Order of two Bloch levels at Γ in a hexagonal lattice with plane group p3m1

A particle in the infinite continuum has H = −∇² + V, with

V = −0.1 C₁ + 0.2 C₂ − 0.1 C₃
C₁ = cos x + cos y + cos(x − y)
C₂ = sin x − sin y − sin(x − y)
C₃ = cos(3x − 2y) + cos(3x − y) + cos(2x − 3y) + cos(2x + y) + cos(x − 3y) + cos(x + 2y)

The coordinates are the phases bᵢ·r of the cell's reciprocal basis, so ∇² = ∂x² + ∂x∂y + ∂y², with energies in units of ħ²b₁²/2m. Reciprocal vectors G = (h, j) have integer entries, and |G|² = h² + hj + j².

At Bloch vector k = (0, 0), sector A is odd under (x, y) → (−x + y, y) and (−y, −x). Sector B is even under (−x + y, y) and (−y, −x). Bound their lowest levels, E_A and E_B, and Δ = E_B − E_A.

Bounds are rounded outwards (lower ones down, upper ones up). Percentages, and bounds on Δ for this V, come from the printed numbers.

Term by term V ≥ −(0.1×3 + 0.2×3 + 0.1×6) = −1.5, and subdividing the cell proves V ≥ v = −0.901.

Sector A has symmetrized waves of kinetic energy 3, 7, 7, …, of which nine are needed.

function | kinetic energy t | mean square
f₁ = sin(2x − y) − sin(x − 2y) − sin(x + y) | 3 | 3/2
f₂ = cos(3x − 2y) − cos(3x − y) − cos(2x − 3y) + cos(2x + y) + cos(x − 3y) − cos(x + 2y) | 7 | 3
f₃ = sin(3x − 2y) + sin(3x − y) − sin(2x − 3y) − sin(2x + y) − sin(x − 3y) − sin(x + 2y) | 7 | 3
f₄ = sin(4x − 2y) − sin(2x − 4y) − sin(2x + 2y) | 12 | 3/2
f₅ = cos(4x − 3y) − cos(4x − y) − cos(3x − 4y) + cos(3x + y) + cos(x − 4y) − cos(x + 3y) | 13 | 3
f₆ = sin(4x − 3y) + sin(4x − y) − sin(3x − 4y) − sin(3x + y) − sin(x − 4y) − sin(x + 3y) | 13 | 3
f₇ = sin(5x − 3y) + sin(5x − 2y) − sin(3x − 5y) − sin(3x + 2y) − sin(2x − 5y) − sin(2x + 3y) | 19 | 3
f₈ = cos(5x − 4y) − cos(5x − y) − cos(4x − 5y) + cos(4x + y) + cos(x − 5y) − cos(x + 4y) | 21 | 3
f₉ = cos(6x − 4y) − cos(6x − 2y) − cos(4x − 6y) + cos(4x + 2y) + cos(2x − 6y) − cos(2x + 4y) | 28 | 3

C₁f₁ = (1/2) f₃
C₂f₁ = (1/2) f₂
C₃f₁ = −(1/2) f₃ − (1/2) f₆ + (1/2) f₇
Vf₁ = 0.1 f₂ + 0.05 f₆ − 0.05 f₇
C₁f₂ = −(1/2) f₂ + (1/2) f₅
C₂f₂ = f₁ − (1/2) f₃ + f₄ − (1/2) f₆
C₃f₂ = f₂ − f₈ + (1/2) f₉
Vf₂ = 0.2 f₁ − 0.05 f₂ − 0.1 f₃ + 0.2 f₄ − 0.05 f₅ − 0.1 f₆ + 0.1 f₈ − 0.05 f₉

So f₁ has energy θ = 3, and squared couplings (after normalization) w₂ = 0.1²×2 = 0.02, w₆ = 0.05²×2 = 0.005 and w₇ = 0.05²×2 = 0.005. Orthogonal to f₁ and f₂, H ≥ t + v ≥ 7 − 0.901 = 6.099. So E = 2.9939 is a lower bound if the Schur complement of H − E on f₁ and f₂ is nonnegative. Each other function lowers that by at most the product of its couplings over t + v − E, which leaves 3/2 × [[a, b], [b, c]], with
a = 0.0061 − 0.005/9.1051 − 0.005/15.1051 ≥ 0.00521
c = 7.9122 − 0.02/3.1051 − 0.04/8.1051 − 0.025/9.1051 − 0.02/17.1051 − 0.005/24.1051 ≥ 7.8967
|b| = |0.2 + 0.01/9.1051| ≤ 0.2011
As a > 0 and ac ≥ b², E_A ≥ 2.9939. From above, f₁ + u f₂ has energy (3 + 0.4 u + 13.9 u²)/(1 + 2 u²), and u = −0.025 gives E_A ≤ 2.9950.

Sector B starts at t = 0, 1, 1, …, of which ten are needed.

function | t | mean square
g₁ = 1 | 0 | 1
g₂ = cos x + cos y + cos(x − y) | 1 | 3/2
g₃ = sin x − sin y − sin(x − y) | 1 | 3/2
g₄ = cos(2x − y) + cos(x − 2y) + cos(x + y) | 3 | 3/2
g₅ = cos 2x + cos 2y + cos(2x − 2y) | 4 | 3/2
g₆ = sin 2x − sin 2y − sin(2x − 2y) | 4 | 3/2
g₇ = cos(3x − 2y) + cos(3x − y) + cos(2x − 3y) + cos(2x + y) + cos(x − 3y) + cos(x + 2y) | 7 | 3
g₈ = sin(3x − 2y) − sin(3x − y) + sin(2x − 3y) − sin(2x + y) − sin(x − 3y) + sin(x + 2y) | 7 | 3
g₉ = sin 3x − sin 3y − sin(3x − 3y) | 9 | 3/2
g₁₀ = sin(4x − 3y) − sin(4x − y) + sin(3x − 4y) − sin(3x + y) − sin(x − 4y) + sin(x + 3y) | 13 | 3

C₁g₁ = g₂
C₂g₁ = g₃
C₃g₁ = g₇
Vg₁ = −0.1 g₂ + 0.2 g₃ − 0.1 g₇
C₁g₃ = −g₃ + (1/2) g₆
C₂g₃ = (3/2) g₁ − g₂ + g₄ − (1/2) g₅
C₃g₃ = g₆ + (1/2) g₈ − g₉ − (1/2) g₁₀
Vg₃ = 0.3 g₁ − 0.2 g₂ + 0.1 g₃ + 0.2 g₄ − 0.1 g₅ − 0.15 g₆ − 0.05 g₈ + 0.1 g₉ + 0.05 g₁₀

Here θ = 0, and w₂ = 0.1²×(3/2) = 0.015, w₃ = 0.2²×(3/2) = 0.06 and w₇ = 0.1²×3 = 0.03. Keeping g₁ and g₃, with E = −0.097 below 1 − 0.901:
a = 0.097 − 0.015/0.196 − 0.03/6.196 ≥ 0.0156
c = 1.7955 − 0.06/0.196 − 0.06/2.196 − 0.04875/3.196 − 0.0075/6.196 − 0.015/8.196 − 0.0075/12.196 ≥ 1.4431
|b| = |0.3 − 0.03/0.196| ≤ 0.147
As a > 0 and ac ≥ b², E_B ≥ −0.097. From above, g₁ + u g₃ has energy (0.6 u + 1.65 u²)/(1 + 1.5 u²), and u = −0.17 gives E_B ≤ −0.052.

So far −3.092 ≤ Δ ≤ −3.0459, which already puts B lower. Now let P project on a sector's n functions of least kinetic energy, listed above or not. Ritz's upper bound ignores the rest. Schur's lower bound keeps the couplings to them, but lowers V to −0.901 among them. Aronszajn's lowers W = V + 0.901 ≥ 0 to WP(PWP)⁻¹PW, and also bounds the second level, which Temple's inequality needs.

sector | n | Ritz (upper) | Schur | Aronszajn | Temple | (upper − best lower)/splitting | time
A | 1 | 3.0000 | 2.9926 | 2.9927 | 2.9903 | 0.24% | 5 ms
A | 3 | 2.99495 | 2.99399 | 2.99400 | 2.99222 | 0.031% | 5 ms
A | 8 | 2.9940718 | 2.9940701 | 2.9940701 | 2.9940642 | 5.6×10⁻⁵% | 6 ms
B | 1 | 0.00 | −0.24 | −0.20 | −1.07 | 6.5% | 5 ms
B | 3 | −0.0587 | −0.0658 | −0.0657 | −0.1031 | 0.23% | 5 ms
B | 8 | −0.06472 | −0.06486 | −0.06486 | −0.06615 | 0.0046% | 5 ms
B | 19 | −0.06484003 | −0.06484042 | −0.06484042 | −0.06485183 | 1.3×10⁻⁵% | 7 ms

Hence −3.05891222 ≤ Δ ≤ −3.05891013, and B is lower. Among all the levels at this k (uncertified), E_A is band 13 and E_B is band 1.

First-order perturbation theory gives Δ = −3. Second order gives 3 − 0.02/4 − 0.005/10 − 0.005/16 ≈ 2.9941875 for A, which is provably too high, by about 0.0038% of |Δ|. For B it gives 0 − 0.075/1 − 0.03/7 ≈ −0.0792857, which is provably too low, by about 0.47% of |Δ|.

With λV in place of V, the two unrounded second-order sums predict Δ ≈ −3 − 0.07347 λ².

λ | predicted | certified Δ
−1 | −3.07 | [−3.09, −3.08]
0.25 | −3.00 | [−3.01, −3.00]
0.5 | −3.02 | [−3.02, −3.01]
1 | −3.07 | [−3.06, −3.05]
2 | −3.29 | [−3.20, −3.19]
4 | −4.18 | [−3.58, −3.57]